Raising a lower bound a few operators at a time: the π electrons of 1-azabutadiene with its C2–C3 bond stretched to 2.30 Å, in a state of higher spin

1-azabutadiene (C₃H₅N, SMILES C=CC=N, with its heavy atoms numbered from the left), with its C2–C3 bond stretched from 1.46 to 2.30 Å. Bond lengths in Å: C1–C2 1.33; C3–N 1.26. We keep 4 electrons in 4 delocalized RHF/cc-pVDZ orbitals, named by their main parts, and freeze the other 26. Filled in the mean field: 1 = p(C3) + p(N), 2 = p(C1) + p(C2). Empty: 3 = p(C1) − p(C2) − p(C3) + p(N), 4 = p(C1) − p(C2) + p(C3) − p(N).

Let a_p and b_p remove an up and a down electron from orbital p, and E_pq = a_p†a_q + b_p†b_q. Then H = Σ h_pq E_pq + ½ Σ (pq|rs) (E_pq E_rs − δ_qr E_ps) is defined by these rounded integrals, with h_pq = h_qp and (pq|rs) = (qp|rs) = (rs|pq). Any others are set to zero. That can drop small repulsion integrals, apart from their mean field, which we add to h. With that and the rounding, this H is only a model of the active space. Energies are in millihartree.
h11 = −1283, h22 = −1149, h33 = −942, h44 = −876, h12 = 11, h14 = 7, h23 = 30, h24 = 35, h34 = 42
(11|11) = 495, (11|22) = 170, (11|33) = 392, (11|44) = 270, (22|22) = 439, (22|33) = 261, (22|44) = 371, (33|33) = 373, (33|44) = 321, (44|44) = 370
(12|12) = 14, (13|13) = 103, (14|14) = 46, (23|23) = 44, (24|24) = 92, (34|34) = 149
(11|12) = −51, (11|13) = 40, (11|14) = −20, (11|23) = −29, (11|24) = −10, (11|34) = −153, (22|12) = 40, (22|13) = −18, (22|14) = 5, (22|23) = 14, (22|24) = −8, (22|34) = 129, (33|12) = −20, (33|13) = 2, (33|14) = 2, (33|23) = −10, (33|24) = −7, (33|34) = −70, (44|12) = 15, (44|13) = −17, (44|14) = 7, (44|23) = −2, (44|24) = −19, (44|34) = 51
(12|13) = −14, (12|14) = 6, (12|23) = 5, (12|24) = −3, (12|34) = 42, (13|14) = −66, (13|23) = −8, (13|24) = 22, (13|34) = −11, (14|23) = 17, (14|24) = 4, (23|24) = 59, (23|34) = 20, (24|34) = 4

Here we take a higher spin than the mean field has, and keep the same orbitals and geometry.

E₀ is the lowest energy of this finite-basis H for N↑ = 3 up and N↓ = 1 down electrons. Write u_p = a_p†a_p and d_p = b_p†b_p for the occupations. ⟨H⟩ is linear in the moments, the expectation values of normal-ordered products, which make up the reduced density matrices (RDMs). As H is real, we can take the state to be real, so that a product and its adjoint have the same moment. Minimizing ⟨H⟩ over all values of the moments that meet a chosen set of necessary conditions is a semidefinite program, and gives a lower bound (the variational 2-RDM method, or bootstrap).

The N-representability conditions that we impose are:
- Sum rules: ⟨(N↑ − 3)X⟩ = ⟨(N↓ − 1)X⟩ = 0, where X is 1, a_p†a_q or b_p†b_q.
- Box bounds: a product of occupations has a moment between 0 and 1, and any other moment is within ±0.5.
- ⟨A†A⟩ ≥ 0 for each single operator A that is a product of one or two creators or annihilators.
- The square O†O has ⟨O†O⟩ ≥ 0 for every real combination O of the operators in a chosen basis, so that their moment matrix ⟨A†B⟩ is positive semidefinite. It has a block for each way of changing N↑ and N↓: a†a (with b†b and 1), a†b, b†a, aa, ba, bb, a†a†, a†b†, b†b†, a, b, a† and b†. Complete blocks give the P (pair), Q (hole pair) and G (particle–hole) conditions.

This H is small enough to diagonalize, so we do that first. To make a trial state, we take the main kets of the exact lowest state, and optimize and round their amplitudes. This trial state, which we don't normalize, gives an upper bound. In its kets, pq creates the singlet pair a_p†b_q† + a_q†b_p†, pp creates a_p†b_p†, and a lone p creates a_p†.
ψ = 50|11 2 4⟩ + 40|11 2 3⟩ − 11|33 2 4⟩ + 9|22 1 4⟩ − 7|44 2 3⟩ − 2|33 1 4⟩ − |22 3 4⟩ − |33 1 2⟩
Its energy is U ≈ −3133.727, and its correlation energy, counted from the determinant of its most occupied natural orbitals, is 30. The orbitals hold 1.90, 1.02, 0.44 and 0.64 electrons. By the gap we mean U minus the lower bound, and by a gain or loss a rise or fall of the lower bound. We also solve with complete blocks beforehand, and use that bound and E₀ to judge our progress and decide when to stop.

We start with an empty basis. The bound is then −7015.

At each step we look for single operators or small groups that would rule out the current minimizer, and shortlist them, mainly by cheap estimates that use ψ. We try each candidate by solving again, and keep the one that raises the bound most per operator. Those that we show or work through are picked afterwards: the winner, and a sample that favours large gains and violations. Choices are made before rounding, and ties or very near ties are broken arbitrarily. Gains, losses and computed bounds follow from the rounded gaps, so a very small gain or loss shows as zero. Moments, matrix entries, weights and other diagnostics are each rounded from unrounded values, so they can disagree in the last digits, or show as zero when small. Numbers are computed in floating point unless they are called proved. Proved bounds are rounded outwards, and the windows between them come from the printed numbers, as do percentages. By the minimizer we mean the optimal moments, taken near their analytic centre if they aren't unique.

The dual solution is a certificate: it writes ⟨H⟩ as the bound plus nonnegative terms, such as weighted squares. A term's slack is its value in ψ, so the slacks add up to the gap and show where the bound, or ψ, falls short. In a tight certificate, an operator's square can therefore have a large weight only if the operator nearly annihilates ψ. A certificate's split into squares isn't unique, so squares that we quote in different places can come from different splits.

Step 1. The gap is 3881. We try 24 candidates, and show 5.
Terms with most slack, taking at most one from each block: 170(0.5 + ⟨u2a3†a4⟩) has 163; 298(0.5 + ⟨a3†b4†b3a4⟩) has 149; 298(0.5 + ⟨a3†b3†b4a4⟩) has 149.
The off-diagonal moments that lower the minimizer's energy most, relative to ψ, are ⟨u1b3†b4⟩ = 0.5 (0.00 in ψ; coefficient −306 in ⟨H⟩, counting every term with this moment), ⟨a3†b4†b3a4⟩ = −0.5 (0.00 in ψ; coefficient 298 in ⟨H⟩) and ⟨a3†b3†b4a4⟩ = −0.5 (0.00 in ψ; coefficient 298 in ⟨H⟩).
Gains from some candidates: b3a1 and b4a1 → 139; b3a2, b4a2 and b2a4 → 294; a2†a3† and a2†a4† → 157; a1†b1†, a1†b3†, a3†b1† and a4†b1† → 432; a1†b1†, a3†b1† and a4†b1† → 211.
A larger group can help where its members can't. So when progress is slow, we may also add many of a block's operators at once, and repeatedly drop those that the certificate needs least. Of the groups along the way that are small enough for one step (never over 14) and keep over 15% of the gain that the pruning starts with, we take the one that gains most per operator. Blocks that are hardly violated or lack fewer than four operators are left out. A dash means that the operators added gain too little to be worth pruning, or that pruning left no such group.
block | lowest eigenvalue if complete | missing operators | gain from all | group left by pruning | its gain | per operator
a†a | −7.0 | 33 | 3872 | 1, u1, a3†a4, a4†a3, d1, b3†b4 | 877 | 146
a†b | −3.4 | 16 | 3366 | a1†b1, a1†b3, a1†b4, a2†b2, a2†b3, a2†b4, a3†b1, a3†b2, a3†b3, a3†b4, a4†b1, a4†b2, a4†b3, a4†b4 | 2851 | 204
b†a | −2.5 | 16 | 1087 | b1†a1, b1†a2, b1†a3, b1†a4, b2†a2, b2†a3, b2†a4, b3†a1, b3†a2, b3†a3, b3†a4, b4†a2, b4†a3, b4†a4 | 948 | 68
aa | −1.3 | 6 | 111 | – | – | –
ba | −4.1 | 16 | 3097 | b1a1, b3a1, b4a1, b2a2, b3a2, b4a2, b1a3, b2a3, b3a3, b4a3, b1a4, b2a4, b3a4, b4a4 | 2793 | 200
bb | −2.2 | 6 | 261 | – | – | –
a†a† | −1.2 | 6 | 239 | – | – | –
a†b† | −4.8 | 16 | 2989 | a1†b1†, a1†b3†, a1†b4†, a2†b2†, a2†b3†, a2†b4†, a3†b1†, a3†b2†, a3†b3†, a3†b4†, a4†b1†, a4†b2†, a4†b3†, a4†b4† | 2566 | 183
b†b† | −1.8 | 6 | 81 | – | – | –
a | −0.25 | 4 | 7 | – | – | –
b | −0.40 | 4 | 11 | – | – | –
a† | −0.75 | 4 | 58 | – | – | –
b† | −0.11 | 4 | 0 | – | – | –
We keep a1†b1, a1†b3, a1†b4, a2†b2, a2†b3, a2†b4, a3†b1, a3†b2, a3†b3, a3†b4, a4†b1, a4†b2, a4†b3 and a4†b4.

Step 2. The gap is 1030. We try 22 candidates, and show 9.
Terms with most slack: 149(0.5 + ⟨u2a3†a4⟩) has 143; 157(0.5 − ⟨d1b3†b4⟩) has 78; 157(0.5 + ⟨d2b3†b4⟩) has 78.
(a) The minimizer has ⟨b1†b4⟩ = 0.50 (0.00 in ψ; coefficient 14 in ⟨H⟩) and ⟨b1†b3⟩ = −0.50 (−0.01 in ψ; coefficient 0 in ⟨H⟩). For A = a2†b1, B = a2†b3 and C = a2†b4,
⟨A†A⟩ = ⟨d1⟩ − ⟨u2d1⟩ = 0
⟨A†B⟩ = ⟨b1†b3⟩ − ⟨u2b1†b3⟩ = −0.51, ⟨B†B⟩ = ⟨d3⟩ − ⟨u2d3⟩ = 0.01
⟨A†C⟩ = ⟨b1†b4⟩ − ⟨u2b1†b4⟩ = 0.50, ⟨B†C⟩ = ⟨b3†b4⟩ − ⟨u2b3†b4⟩ = 0.01, ⟨C†C⟩ = ⟨d4⟩ − ⟨u2d4⟩ = 0.01
So O = A + 0.7B − 0.7C has ⟨O†O⟩ = −1.4, against less than 0.01 in ψ.
Adding a2†b1 would constrain ⟨u2b1†b2⟩, ⟨a2†b3†b1a4⟩, ⟨d1a1†a2⟩, ⟨a2†b4†b1a3⟩ and 8 more, whose box-bound terms have slack 36 + 22 + 18 + 17 + 58 = 151. It gains 235.
(b) The minimizer has ⟨d2b3†b4⟩ = −0.5 (0.00 in ψ; coefficient 140 in ⟨H⟩), ⟨d3⟩ = 0.02, ⟨d4⟩ = 0.02, ⟨d2d3⟩ = 0, ⟨d2d4⟩ = 0 and ⟨b3†b4⟩ = 0.00. For O = b2†b3 − b2†b4,
⟨O†O⟩ = [⟨d3⟩ − ⟨d2d3⟩] + [⟨d4⟩ − ⟨d2d4⟩] − 2[⟨b3†b4⟩ − ⟨d2b3†b4⟩] = 0.02 + 0.02 − 1.00 = −0.96, against 0.08 in ψ.
Adding b2†b3 and b2†b4 would constrain ⟨d2b3†b4⟩, whose box-bound term has slack 78. They gain 148.
(c) The minimizer has ⟨u1b1†b2⟩ = 0.5 (−0.10 in ψ; coefficient −102 in ⟨H⟩) and ⟨b2†b4⟩ = −0.49 (0.00 in ψ; coefficient 70 in ⟨H⟩). For A = a1†b2, B = a1†b1 and C = a1†b4,
⟨A†A⟩ = ⟨d2⟩ − ⟨u1d2⟩ = 0
⟨A†B⟩ = ⟨b1†b2⟩ − ⟨u1b1†b2⟩ = −0.57, ⟨B†B⟩ = ⟨d1⟩ − ⟨u1d1⟩ = 0.00
⟨A†C⟩ = ⟨b2†b4⟩ − ⟨u1b2†b4⟩ = −0.51, ⟨B†C⟩ = ⟨b1†b4⟩ − ⟨u1b1†b4⟩ = 0.00, ⟨C†C⟩ = ⟨d4⟩ − ⟨u1d4⟩ = 0.01
So O = A + 0.7B + 0.7C has ⟨O†O⟩ = −1.5, against 0.01 in ψ.
Adding a1†b2 would constrain ⟨d2a1†a2⟩, ⟨u1b1†b2⟩, ⟨d2a1†a3⟩, ⟨d2a1†a4⟩ and 8 more, whose box-bound terms have slack 73 + 54 + 52 + 28 + 79 = 286. It gains 314.
Gains from other candidates: a2†a3 and a2†a4 → 131; b1†b3 and b1†b4 → 138; b4b1, b3b2 and b4b2 → 200; b3b2 and b4b2 → 157; a2†a3† and a2†a4† → 151; b1†b2†, b1†b3† and b2†b3† → 31.
We keep a1†b2, which moves an electron from p(C1) + p(C2) to p(C3) + p(N) and flips its spin. To see why a1†b2 and a3†b1 go together, note that a1†b2|22 3 4⟩ = a3†b1|11 2 4⟩. These kets have amplitudes −1 and 50 in ψ, so they cancel in a1†b2 + 0.02 a3†b1. Its square averages to 0 in ψ, against 0.00023 for a1†b2 alone. The new certificate has a1†b2 in the square of a1†b2 + 0.12 a1†b1 − 0.1 a2†b2 − 0.03 a3†b4 + 0.019 a3†b1 + …, with weight 748, and its cross terms with a1†b2 supply all of the coefficient 44 of ⟨a1†b4†b2a3⟩ in ⟨H⟩.

Step 3. The gap is 716. We try 22 candidates, and show 9.
Terms with most slack: 142(0.5 + ⟨u2a3†a4⟩) has 136; 157(0.5 − ⟨d1b3†b4⟩) has 79; 157(0.5 + ⟨d2b3†b4⟩) has 79.
(a) The minimizer has ⟨b1†b4†b3b2⟩ = −0.5 (0.00 in ψ; coefficient 40 in ⟨H⟩), ⟨d4b1†b2⟩ = −0.5 (0.00 in ψ; coefficient 22 in ⟨H⟩), ⟨d2b3†b4⟩ = −0.5 (0.00 in ψ; coefficient 140 in ⟨H⟩), ⟨d1d4⟩ = 0, ⟨d2d3⟩ = 0 and ⟨d2d4⟩ = 0. For O = b4b1 + b3b2 + b4b2,
⟨O†O⟩ = ⟨d1d4⟩ + ⟨d2d3⟩ + ⟨d2d4⟩ + 2⟨b1†b4†b3b2⟩ + 2⟨d4b1†b2⟩ + 2⟨d2b3†b4⟩ = 0.00 + 0.00 + 0.00 − 1.00 − 1.00 − 1.00 = −3.00, against 0 in ψ.
Adding b4b1, b3b2 and b4b2 would constrain ⟨d2b3†b4⟩, ⟨b1†b4†b3b2⟩ and ⟨d4b1†b2⟩, whose box-bound terms have slack 79 + 20 + 12 = 111. They gain 200.
(b) The minimizer has ⟨u2a3†a4⟩ = −0.5 (0.46 in ψ; coefficient 140 in ⟨H⟩), ⟨u3⟩ = 0.57, ⟨u4⟩ = 0.47, ⟨u2u3⟩ = 0.55, ⟨u2u4⟩ = 0.45 and ⟨a3†a4⟩ = 0. For O = a2†a3 − a2†a4,
⟨O†O⟩ = [⟨u3⟩ − ⟨u2u3⟩] + [⟨u4⟩ − ⟨u2u4⟩] − 2[⟨a3†a4⟩ − ⟨u2a3†a4⟩] = 0.02 + 0.02 − 1.00 = −0.96, against less than 0.01 in ψ.
Adding a2†a3 and a2†a4 would constrain ⟨u2a3†a4⟩, whose box-bound term has slack 136. They gain 135.
(c) The minimizer has ⟨b1†b2⟩ = 0.49 (−0.10 in ψ; coefficient 22 in ⟨H⟩) and ⟨b1†b3⟩ = −0.50 (−0.01 in ψ; coefficient 0 in ⟨H⟩). For A = a2†b1, B = a2†b2 and C = a2†b3,
⟨A†A⟩ = ⟨d1⟩ − ⟨u2d1⟩ = 0
⟨A†B⟩ = ⟨b1†b2⟩ − ⟨u2b1†b2⟩ = 0.51, ⟨B†B⟩ = ⟨d2⟩ − ⟨u2d2⟩ = 0.00
⟨A†C⟩ = ⟨b1†b3⟩ − ⟨u2b1†b3⟩ = −0.51, ⟨B†C⟩ = ⟨b2†b3⟩ − ⟨u2b2†b3⟩ = 0.00, ⟨C†C⟩ = ⟨d3⟩ − ⟨u2d3⟩ = 0.01
So O = A − 0.7B + 0.7C has ⟨O†O⟩ = −1.4, against less than 0.01 in ψ.
Adding a2†b1 would constrain ⟨a2†b3†b1a4⟩, ⟨d1a1†a2⟩, ⟨a2†b4†b1a3⟩, ⟨a1†b1†b2a2⟩ and 8 more, whose box-bound terms have slack 22 + 18 + 17 + 14 + 58 = 129. It gains 201.
Gains from other candidates: b1†b3 and b1†b4 → 137; b2†b1, b2†b3 and d4 → 38; d2 and b3†b4 → 112; b2†b3 and b2†b4 → 147; b3b2 and b4b2 → 157; a2†a3† and a2†a4† → 142.
We keep a2†b1, which moves an electron from p(C3) + p(N) to p(C1) + p(C2) and flips its spin. The new certificate has a2†b1 in the square of a2†b1 − 0.08 a2†b2 + 0.04 a2†b3 − 0.04 a4†b3 + …, with weight 584, and its cross terms with a2†b1 supply all of the coefficient 44 of ⟨a2†b3†b1a4⟩ in ⟨H⟩.

Step 4. The gap is 515. We try 22 candidates, and show 10.
Terms with most slack: 148(0.5 + ⟨u2a3†a4⟩) has 142; 157(0.5 − ⟨d1b3†b4⟩) has 79; 157(0.5 + ⟨d2b3†b4⟩) has 79.
(a) The minimizer has ⟨d1b3†b4⟩ = 0.5 (0.00 in ψ; coefficient −174 in ⟨H⟩), ⟨d1⟩ = 0.47, ⟨d4⟩ = 0.02 and ⟨d3d4⟩ = 0. For O = b3†b4 − 0.6 d1,
⟨O†O⟩ = [⟨d4⟩ − ⟨d3d4⟩] + 0.36⟨d1⟩ − 1.2⟨d1b3†b4⟩ = 0.02 + 0.17 − 0.60 = −0.41, against 0.35 in ψ.
Adding d1 and b3†b4 would constrain ⟨d1b3†b4⟩, whose box-bound term has slack 79. They gain 116.
(b) The minimizer has ⟨d1d3⟩ = 0 and ⟨d1d4⟩ = 0. For O = b3b1 − b4b1,
⟨O†O⟩ = ⟨d1d3⟩ + ⟨d1d4⟩ − 2⟨d1b3†b4⟩ = 0.00 + 0.00 − 1.00 = −1.00, against 0 in ψ.
Adding b3b1 and b4b1 would constrain ⟨d1b3†b4⟩, whose box-bound term has slack 79. They gain 157.
Gains from other candidates: a2†a3 and a2†a4 → 146; b1†b3 and b1†b4 → 144; d2 and b3†b4 → 115; b3b1, b4b1 and b3b2 → 200; b3b1 and b4b2 → 25; b4b1, b3b2 and b4b2 → 200; b3b2 and b4b2 → 157; a2†a3† and a2†a4† → 150.
We keep b3b1 and b4b1.

Step 5. The gap is 358. We try 22 candidates, and show 8.
Terms with most slack: 148(0.5 + ⟨u2a3†a4⟩) has 142.
(a) The minimizer has ⟨u2a3†a4⟩ = −0.5 (0.46 in ψ; coefficient 140 in ⟨H⟩), ⟨u2⟩ = 0.98, ⟨u3⟩ = 0.61, ⟨u4⟩ = 0.43, ⟨u2u3⟩ = 0.59, ⟨u2u4⟩ = 0.41 and ⟨a3†a4⟩ = 0. For O = a2†a3† + a2†a4†,
⟨O†O⟩ = [1 − ⟨u2⟩ − ⟨u3⟩ + ⟨u2u3⟩] + [1 − ⟨u2⟩ − ⟨u4⟩ + ⟨u2u4⟩] + 2[⟨u2a3†a4⟩ − ⟨a3†a4⟩] = 0.00 + 0.00 − 1.00 = −1.00, against 0 in ψ.
Adding a2†a3† and a2†a4† would constrain ⟨u2a3†a4⟩, whose box-bound term has slack 142. They gain 150.
(b) The minimizer has ⟨b1†b3†b4b2⟩ = −0.5 (0.00 in ψ; coefficient 50 in ⟨H⟩), ⟨d1d3⟩ = 0 and ⟨d2d4⟩ = 0. For O = b3b1 + b4b2,
⟨O†O⟩ = ⟨d1d3⟩ + ⟨d2d4⟩ + 2⟨b1†b3†b4b2⟩ = 0.00 + 0.00 − 1.00 = −1.00, against 0 in ψ.
Adding b4b2 would constrain ⟨b1†b3†b4b2⟩ and ⟨d4b1†b2⟩, whose box-bound terms have slack 25 + 12 = 37. It gains 48.
(c) The minimizer has ⟨d3b1†b2⟩ = 0.5 (0.00 in ψ; coefficient −24 in ⟨H⟩) and ⟨d2d3⟩ = 0. For O = b3b1 − b3b2,
⟨O†O⟩ = ⟨d1d3⟩ + ⟨d2d3⟩ − 2⟨d3b1†b2⟩ = 0.00 + 0.00 − 1.00 = −1.00, against 0 in ψ.
Adding b3b2 would constrain ⟨b1†b4†b3b2⟩ and ⟨d3b1†b2⟩, whose box-bound terms have slack 20 + 12 = 32. It gains 43.
Gains from other candidates: a2†a3 and a2†a4 → 146; b1†b2 and b4†b3 → 20; b2b1 and b3b2 → 69; b2b1, b3b2 and b4b3 → 79; a2†a3†, a2†a4† and a3†a4† → 170.
We keep a2†a3† and a2†a4†.

Step 6. The gap is 208.0. We try 22 candidates, and show 13.
Terms with most slack: 50(0.5 + ⟨a1†a3†a4a2⟩) has 25; 50(0.5 + ⟨b1†b3†b4b2⟩) has 25; 46(0.5 − ⟨u3a1†a2⟩) has 23.
(a) The minimizer has ⟨d3b1†b2⟩ = 0.5 (0.00 in ψ; coefficient −24 in ⟨H⟩), ⟨d3b1†b4⟩ = −0.5 (0.00 in ψ; coefficient 26 in ⟨H⟩), ⟨d3b2†b4⟩ = 0.5 (0.00 in ψ; coefficient −54 in ⟨H⟩), ⟨d1d3⟩ = 0, ⟨d2d3⟩ = 0 and ⟨d3d4⟩ = 0. For O = b3b1 − b3b2 − b4b3,
⟨O†O⟩ = ⟨d1d3⟩ + ⟨d2d3⟩ + ⟨d3d4⟩ − 2⟨d3b1†b2⟩ + 2⟨d3b1†b4⟩ − 2⟨d3b2†b4⟩ = 0.00 + 0.00 + 0.00 − 1.00 − 1.00 − 1.00 = −3.00, against 0 in ψ.
Adding b3b2 and b4b3 would constrain ⟨b1†b4†b3b2⟩, ⟨d3b1†b2⟩, ⟨d3b2†b4⟩, ⟨d4b1†b3⟩ and ⟨d3b1†b4⟩, whose box-bound terms have slack 20 + 12 + 5 + 3 + 3 = 43. They gain 65.0, and separately they gain 43.0 and 11.0.
(b) The minimizer has ⟨b1†b3†b4b2⟩ = −0.5 (0.00 in ψ; coefficient 50 in ⟨H⟩) and ⟨d2d4⟩ = 0. For O = b3b1 + b4b2,
⟨O†O⟩ = ⟨d1d3⟩ + ⟨d2d4⟩ + 2⟨b1†b3†b4b2⟩ = 0.00 + 0.00 − 1.00 = −1.00, against 0 in ψ.
Adding b4b2 would constrain ⟨b1†b3†b4b2⟩ and ⟨d4b1†b2⟩, whose box-bound terms have slack 25 + 12 = 37. It gains 48.0.
Gains from other candidates: a1†a4 and a2†a3 → 24.7; b2b1 → 20.0; b2b1 and b3b2 → 69.0; b2b1, b3b2 and b4b3 → 79.0; b2b1 and b4b3 → 36.0; b3b2 → 43.0; b4b3 → 11.0; a1†a2†, a1†a3† and a3†a4† → 83.6; a1†a3† → 47.8; a1†a4† → 42.8; a3†a4† → 19.9.
We keep b4b2.

Step 7. The gap is 160.0. We try 22 candidates, and show 10.
(a) The minimizer has ⟨d1b2†b3⟩ = 0.5 (0.00 in ψ; coefficient −30 in ⟨H⟩), ⟨d1d2⟩ = 0 and ⟨d1d3⟩ = 0. For O = b2b1 − b3b1,
⟨O†O⟩ = ⟨d1d2⟩ + ⟨d1d3⟩ − 2⟨d1b2†b3⟩ = 0.00 + 0.00 − 1.00 = −1.00, against 0 in ψ.
Adding b2b1 would constrain ⟨d1b2†b4⟩, ⟨d1b2†b3⟩ and ⟨d2b1†b4⟩, whose box-bound terms have slack 5 + 5 + 3 = 13. It gains 25.0.
(b) The minimizer has ⟨b1†b4†b3b2⟩ = −0.5 (0.00 in ψ; coefficient 40 in ⟨H⟩), ⟨d1d4⟩ = 0 and ⟨d2d3⟩ = 0. For O = b4b1 + b3b2,
⟨O†O⟩ = ⟨d1d4⟩ + ⟨d2d3⟩ + 2⟨b1†b4†b3b2⟩ = 0.00 + 0.00 − 1.00 = −1.00, against 0 in ψ.
Adding b3b2 would constrain ⟨b1†b4†b3b2⟩, whose box-bound term has slack 20. It gains 20.0.
(c) The minimizer has ⟨a1†a3†a4a2⟩ = −0.5 (0.00 in ψ; coefficient 50 in ⟨H⟩), ⟨u1⟩ = 0.96, ⟨u2⟩ = 1.00, ⟨u3⟩ = 0.41, ⟨u4⟩ = 0.63, ⟨u1u3⟩ = 0.37 and ⟨u2u4⟩ = 0.63. For O = a1†a3† + a2†a4†,
⟨O†O⟩ = [1 − ⟨u1⟩ − ⟨u3⟩ + ⟨u1u3⟩] + [1 − ⟨u2⟩ − ⟨u4⟩ + ⟨u2u4⟩] + 2⟨a1†a3†a4a2⟩ = 0.00 + 0.00 − 1.00 = −1.00, against 0 in ψ.
Adding a1†a3† would constrain ⟨a1†a3†a4a2⟩ and ⟨u3a1†a2⟩, whose box-bound terms have slack 25 + 23 = 48. It gains 47.8.
Gains from other candidates: a1†a4 and a2†a3 → 24.7; b2b1, b3b2 and b4b3 → 56.0; b2b1 and b4b3 → 36.0; b4b3 → 20.0; a1†a2†, a1†a3† and a3†a4† → 83.6; a1†a4† → 42.8; a3†a4† → 19.9.
We keep a1†a3†.

Step 8. The gap is 112.2. We try 22 candidates, and show 9.
Terms with most slack: 40(0.5 + ⟨a1†a4†a3a2⟩) has 20; 40(0.5 + ⟨b1†b4†b3b2⟩) has 20.
(a) The minimizer has ⟨d1b2†b3⟩ = 0.5 (0.00 in ψ; coefficient −30 in ⟨H⟩), ⟨d1d2⟩ = 0 and ⟨d1d3⟩ = 0. For O = b2b1 − b3b1,
⟨O†O⟩ = ⟨d1d2⟩ + ⟨d1d3⟩ − 2⟨d1b2†b3⟩ = 0.00 + 0.00 − 1.00 = −1.00, against 0 in ψ.
Adding b2b1 would constrain ⟨d1b2†b4⟩, ⟨d1b2†b3⟩ and ⟨d2b1†b4⟩, whose box-bound terms have slack 5 + 4 + 3 = 12. It gains 25.0.
(b) The minimizer has ⟨u2a1†a3⟩ = 0.50 (0.00 in ψ; coefficient −46 in ⟨H⟩) and ⟨a1†a2†a4a3⟩ = −0.5 (0.00 in ψ; coefficient 10 in ⟨H⟩). For A = a1†a2†, B = a2†a3† and C = a3†a4†,
⟨A†A⟩ = 1 − ⟨u1⟩ − ⟨u2⟩ + ⟨u1u2⟩ = 0
⟨A†B⟩ = ⟨a1†a3⟩ − ⟨u2a1†a3⟩ = −0.50, ⟨B†B⟩ = 1 − ⟨u2⟩ − ⟨u3⟩ + ⟨u2u3⟩ = 0
⟨A†C⟩ = ⟨a1†a2†a4a3⟩ = −0.5, ⟨B†C⟩ = ⟨a2†a4⟩ − ⟨u3a2†a4⟩ = −0.5, ⟨C†C⟩ = 1 − ⟨u3⟩ − ⟨u4⟩ + ⟨u3u4⟩ = 0
So O = A + B + C has ⟨O†O⟩ = −3.0, against 0 in ψ.
Adding a1†a2† and a3†a4† would constrain ⟨u1a2†a3⟩, ⟨u3a2†a4⟩, ⟨a1†a2†a4a3⟩ and ⟨u3a1†a4⟩, whose box-bound terms have slack 9 + 7 + 5 + 5 = 26. They gain 35.8, and separately they gain 19.9 and 24.8.
Gains from other candidates: b1†b2 and b3†b4 → 19.3; b1†b4, b3†b2 and b3†b4 → 21.6; a4a1, a3a2 and a4a3 → 16.2; b2b1 and b4b3 → 36.0; b4b3 → 20.0; a1†a4† → 20.0; a3†a4† → 24.8.
We keep b2b1, which takes a pair from p(C3) + p(N) and p(C1) + p(C2).

Step 9. The gap is 87.2. We try 22 candidates.
Off the diagonal, the energy is lowered most by ⟨u3a2†a4⟩ = 0.5 (0.00 in ψ; coefficient −54 in ⟨H⟩), ⟨u2a1†a3⟩ = 0.50 (0.00 in ψ; coefficient −46 in ⟨H⟩) and ⟨d2b1†b3⟩ = 0.5 (0.00 in ψ; coefficient −46 in ⟨H⟩).
As a check, we then solve for each operator not yet in block bb, with these gains: b3b2 → 26.0; b4b3 → 11.0.
And for each not yet in block a†a†: a1†a2† → 19.9; a1†a4† → 20.0; a3†a4† → 24.8.
The best of these is also the best of our candidates. We keep b3b2.

In tables, O combines the new operators, and perhaps some already in the basis, so that its square has a negative average at the minimizer.

Step 10. The gap is 61.2. We try 22 candidates, and show 8.
Slack in each block or other part of the certificate, leaving out any that rounds to zero: box bounds 61.
Off the diagonal, the energy is lowered most by ⟨u3a2†a4⟩ = 0.5 (0.00 in ψ; coefficient −54 in ⟨H⟩), ⟨u2a1†a3⟩ = 0.50 (0.00 in ψ; coefficient −46 in ⟨H⟩) and ⟨a1†a4†a3a2⟩ = −0.5 (0.00 in ψ; coefficient 40 in ⟨H⟩).
add | O | ⟨O†O⟩ | in ψ | gain
a1†a2, a3†a4 | a1†a2 + 0.6 a3†a4 | −0.35 | 0.25 | 13.7
a1†a3, a2†a4 | a1†a3 − a2†a4 | −1.0 | 0.04 | 19.7
a2†a1, a2†a3 | a2†a1 + a2†a3 | −1.0 | <0.01 | 5.9
b4b3 | b2b1 + b4b3 | −1.0 | 0 | 5.0
a1†a2† | a1†a2† + a2†a3† | −1.0 | 0 | 19.9
a1†a2†, a1†a4†, a3†a4† | a1†a2† + a1†a4† + a3†a4† | −3.0 | 0 | 55.8
a1†a4† | a1†a4† + a2†a3† | −1.0 | 0 | 20.0
a3†a4† | a2†a3† + a3†a4† | −1.0 | 0 | 24.8
We keep a3†a4†. The new certificate has a3†a4† in the square of a3†a4† + 0.006 a2†a3† + …, with weight 1696, and its cross terms with a3†a4† supply −22 of the coefficient −54 of ⟨u3a2†a4⟩ in ⟨H⟩.

Step 11. The gap is 36.4. We try 23 candidates, and show 8.
Terms with most slack: 40(0.5 + ⟨a1†a4†a3a2⟩) has 20; 10(0.5 + ⟨a1†a2†a4a3⟩) has 5; 10(0.5 + ⟨b1†b2†b4b3⟩) has 5.
(a) The minimizer has ⟨u2a1†a3⟩ = 0.5 (0.00 in ψ; coefficient −46 in ⟨H⟩), ⟨u1⟩ = 0.96, ⟨u2⟩ = 1.00, ⟨u3⟩ = 0.41, ⟨u1u2⟩ = 0.96, ⟨u2u3⟩ = 0.41 and ⟨a1†a3⟩ = 0. For O = a1†a2† + a2†a3†,
⟨O†O⟩ = [1 − ⟨u1⟩ − ⟨u2⟩ + ⟨u1u2⟩] + [1 − ⟨u2⟩ − ⟨u3⟩ + ⟨u2u3⟩] + 2[⟨a1†a3⟩ − ⟨u2a1†a3⟩] = 0.00 + 0.00 − 1.00 = −1.00, against 0 in ψ.
Adding a1†a2† would constrain ⟨a1†a2†a4a3⟩ and ⟨u2a1†a3⟩, whose box-bound terms have slack 5.0 + 1.4 = 6.4. It gains 11.0.
(b) The minimizer has ⟨a1†a4†a3a2⟩ = −0.5 (0.00 in ψ; coefficient 40 in ⟨H⟩), ⟨u4⟩ = 0.63 and ⟨u1u4⟩ = 0.59. For O = a1†a4† + a2†a3†,
⟨O†O⟩ = [1 − ⟨u1⟩ − ⟨u4⟩ + ⟨u1u4⟩] + [1 − ⟨u2⟩ − ⟨u3⟩ + ⟨u2u3⟩] + 2⟨a1†a4†a3a2⟩ = 0.00 + 0.00 − 1.00 = −1.00, against 0 in ψ.
Adding a1†a4† would constrain ⟨a1†a4†a3a2⟩ and ⟨u4a1†a3⟩, whose box-bound terms have slack 20.0 + 4.6 = 24.6. It gains 26.0.
(c) The minimizer has ⟨u4a1†a3⟩ = −0.5 (0.00 in ψ; coefficient −34 in ⟨H⟩), ⟨u3u4⟩ = 0.04 and ⟨u3a2†a4⟩ = −0.01. For O = a4a3 + 0.8 a4a1 + 0.5 a3a2,
⟨O†O⟩ = ⟨u3u4⟩ + 0.64⟨u1u4⟩ + 0.25⟨u2u3⟩ + 1.6⟨u4a1†a3⟩ − ⟨u3a2†a4⟩ + 0.8⟨a1†a4†a3a2⟩ = 0.04 + 0.38 + 0.10 − 0.80 + 0.01 − 0.40 = −0.67, against 0.52 in ψ.
Adding a4a1, a3a2 and a4a3 would constrain ⟨a1†a4†a3a2⟩ and ⟨u4a1†a3⟩, whose box-bound terms have slack 20.0 + 4.6 = 24.6. They gain 6.1.
Gains from other candidates: a1†a3 and a2†a4 → 19.7; a1†a3 and a4†a2 → 3.9; b1†b3 and b4†b2 → 4.8; b1†b4 and b3†b2 → 4.9; b4b3 → 5.0.
We keep a1†a4†. The new certificate has a1†a4† in the square of a1†a4† − 0.05 a1†a3† + …, with weight 1453, and its cross terms with a1†a4† supply −157 of the coefficient −174 of ⟨u1a3†a4⟩ in ⟨H⟩.

Step 12. The gap is 10.38. We try 13 candidates, and show 7.
Terms with most slack: 10(0.5 + ⟨a1†a2†a4a3⟩) has 5.0; 10(0.5 + ⟨b1†b2†b4b3⟩) has 5.0.
(a) The minimizer has ⟨b1†b2†b4b3⟩ = −0.5 (0.00 in ψ; coefficient 10 in ⟨H⟩), ⟨d1d2⟩ = 0 and ⟨d3d4⟩ = 0. For O = b2b1 + b4b3,
⟨O†O⟩ = ⟨d1d2⟩ + ⟨d3d4⟩ + 2⟨b1†b2†b4b3⟩ = 0.00 + 0.00 − 1.00 = −1.00, against 0 in ψ.
Adding b4b3 would constrain ⟨b1†b2†b4b3⟩, whose box-bound term has slack 5.0. It gains 5.00.
(b) The minimizer has ⟨a1†a2†a4a3⟩ = −0.5 (0.00 in ψ; coefficient 10 in ⟨H⟩), ⟨u1⟩ = 0.96, ⟨u2⟩ = 1.00, ⟨u3⟩ = 0.41, ⟨u4⟩ = 0.63, ⟨u1u2⟩ = 0.96 and ⟨u3u4⟩ = 0.04. For O = a1†a2† + a3†a4†,
⟨O†O⟩ = [1 − ⟨u1⟩ − ⟨u2⟩ + ⟨u1u2⟩] + [1 − ⟨u3⟩ − ⟨u4⟩ + ⟨u3u4⟩] + 2⟨a1†a2†a4a3⟩ = 0.00 + 0.00 − 1.00 = −1.00, against 0 in ψ.
Adding a1†a2† would constrain ⟨a1†a2†a4a3⟩, whose box-bound term has slack 5.0. It gains 5.00.
(c) The minimizer has ⟨u1u4⟩ = 0.59 and ⟨u2u3⟩ = 0.41. For O = a1†a4 − 0.6 a3†a2,
⟨O†O⟩ = [⟨u4⟩ − ⟨u1u4⟩] + 0.36[⟨u2⟩ − ⟨u2u3⟩] + 1.2⟨a1†a2†a4a3⟩ = 0.04 + 0.21 − 0.60 = −0.35, against 0.25 in ψ.
Adding a1†a4 and a3†a2 would constrain ⟨a1†a2†a4a3⟩, whose box-bound term has slack 5.0. They gain 3.49.
Gains from other candidates: a1†a3 and a4†a2 → 3.81; b1†b4 and b3†b2 → 4.85; b2†b4 and b3†b1 → 3.94; a2a1 and a4a3 → 3.03.
We keep b4b3.

Step 13. The gap is 5.38. We try 9 candidates, and show 7.
Terms with most slack: 10(0.5 + ⟨a1†a2†a4a3⟩) has 5.0.
(a) The minimizer has ⟨a1†a2†a4a3⟩ = −0.5 (0.00 in ψ; coefficient 10 in ⟨H⟩), ⟨u1⟩ = 0.96, ⟨u4⟩ = 0.63, ⟨u1u3⟩ = 0.37 and ⟨u2u4⟩ = 0.63. For O = a2†a4 + 0.6 a3†a1,
⟨O†O⟩ = [⟨u4⟩ − ⟨u2u4⟩] + 0.36[⟨u1⟩ − ⟨u1u3⟩] + 1.2⟨a1†a2†a4a3⟩ = 0.00 + 0.21 − 0.60 = −0.39, against 0.21 in ψ.
Adding a2†a4 and a3†a1 would constrain ⟨a1†a2†a4a3⟩, whose box-bound term has slack 5.0. They gain 4.68.
(b) The minimizer has ⟨u2⟩ = 1.00, ⟨u3⟩ = 0.41, ⟨u1u2⟩ = 0.96 and ⟨u3u4⟩ = 0.04. For O = a1†a2† + a3†a4†,
⟨O†O⟩ = [1 − ⟨u1⟩ − ⟨u2⟩ + ⟨u1u2⟩] + [1 − ⟨u3⟩ − ⟨u4⟩ + ⟨u3u4⟩] + 2⟨a1†a2†a4a3⟩ = 0.00 + 0.00 − 1.00 = −1.00, against 0 in ψ.
Adding a1†a2† would constrain ⟨a1†a2†a4a3⟩, whose box-bound term has slack 5.0. It gains 5.00.
(c) For O = a4a3 + 0.4 a2a1,
⟨O†O⟩ = ⟨u3u4⟩ + 0.16⟨u1u2⟩ + 0.8⟨a1†a2†a4a3⟩ = 0.04 + 0.15 − 0.40 = −0.21, against 0.19 in ψ.
Adding a2a1 and a4a3 would constrain ⟨a1†a2†a4a3⟩, whose box-bound term has slack 5.0. They gain 3.03.
Gains from other candidates: a1†a4 and a3†a2 → 3.49; a2†a3, a3†a1 and a4†a1 → 4.95; a2†a3 and a4†a1 → 4.75; a2†a4, a3†a1 and a4†a1 → 4.94.
We keep a1†a2†, which puts a pair into p(C3) + p(N) and p(C1) + p(C2).

With 28 operators added, the bound is −3134.106 and the gap is 0.379. We stop here, because little is left to gain in this way.

Completing every block, which gives all of P, Q and G, would leave a gap of 0.379. Adding the T1 and T2 conditions as well, ⟨O†O + OO†⟩ ≥ 0 for every cubic O, would leave 0.379.

To see which of the first 12 choices still matter, we take each out of the final basis in turn:
operators | gain when added | loss if removed now
a1†b1, a1†b3, a1†b4, a2†b2, a2†b3, a2†b4, a3†b1, a3†b2, a3†b3, a3†b4, a4†b1, a4†b2, a4†b3, a4†b4 | 2851 | 3367
a1†b2 | 314 | 308
a2†b1 | 201 | 251.6
b3b1, b4b1 | 157 | 68.0
a2†a3†, a2†a4† | 150 | 67.7
b4b2 | 48.0 | 25.00
a1†a3† | 47.8 | 25.00
b2b1 | 25.0 | 5.00
b3b2 | 26.0 | 20.00
a3†a4† | 24.8 | 5.00
a1†a4† | 26.0 | 20.00
b4b3 | 5.00 | 5.00

The sum-of-squares certificate for the conditions that we chose, rounded to rational numbers and verified in exact arithmetic, proves E₀ ≥ −3134.107. These are some of its main squares:
weight | operator | slack
1597 | a2†a4† + 0.05 a2†a3† + … | 0
1021 | a1†b4 + 0.15 a1†b3 + 0.06 a3†b1 + 0.06 a3†b4 + … | 0.001
860 | a2†b3 − 0.15 a2†b4 − 0.07 a4†b2 − 0.05 a3†b2 + … | 0.037
825 | a1†b3 − 0.14 a3†b1 + 0.09 a4†b1 − 0.04 a1†b1 + … | 0.029
781 | a2†b4 − 0.13 a4†b2 − 0.08 a3†b2 + 0.03 a4†b4 + … | 0.004
756 | a1†b2 + 0.08 a3†b2 − 0.07 a2†b2 + 0.06 a1†b1 + … | <0.0001
The operator a1†b3 + 1.6 a1†b4 takes an electron from the combination of orbitals φ3 + 1.6φ4 (where φ_p is orbital p), which holds only 0.000 down electrons. So its square averages to only 0.00001 in ψ, against 0.028 for a1†b3 alone.
Note that a1†b3|33 2 4⟩ = −a3†b1|11 2 4⟩. These kets have amplitudes −11 and 50 in ψ, so they cancel in a1†b3 − 0.22 a3†b1. Its square averages to 0 in ψ, against 0.028 for a1†b3 alone.
Since a1†b2 puts an electron into the nearly full p(C3) + p(N), it nearly annihilates ψ, and its square averages to only 0.0002 there.

With the trial state, we have proved −3134.107 ≤ E₀ ≤ −3133.727, a window of 0.380, or 1.3% of ψ's correlation energy. Our earlier diagonalization gave E₀ ≈ −3134.1067, so the lower bound is off by 0.0003 and the upper by 0.3797.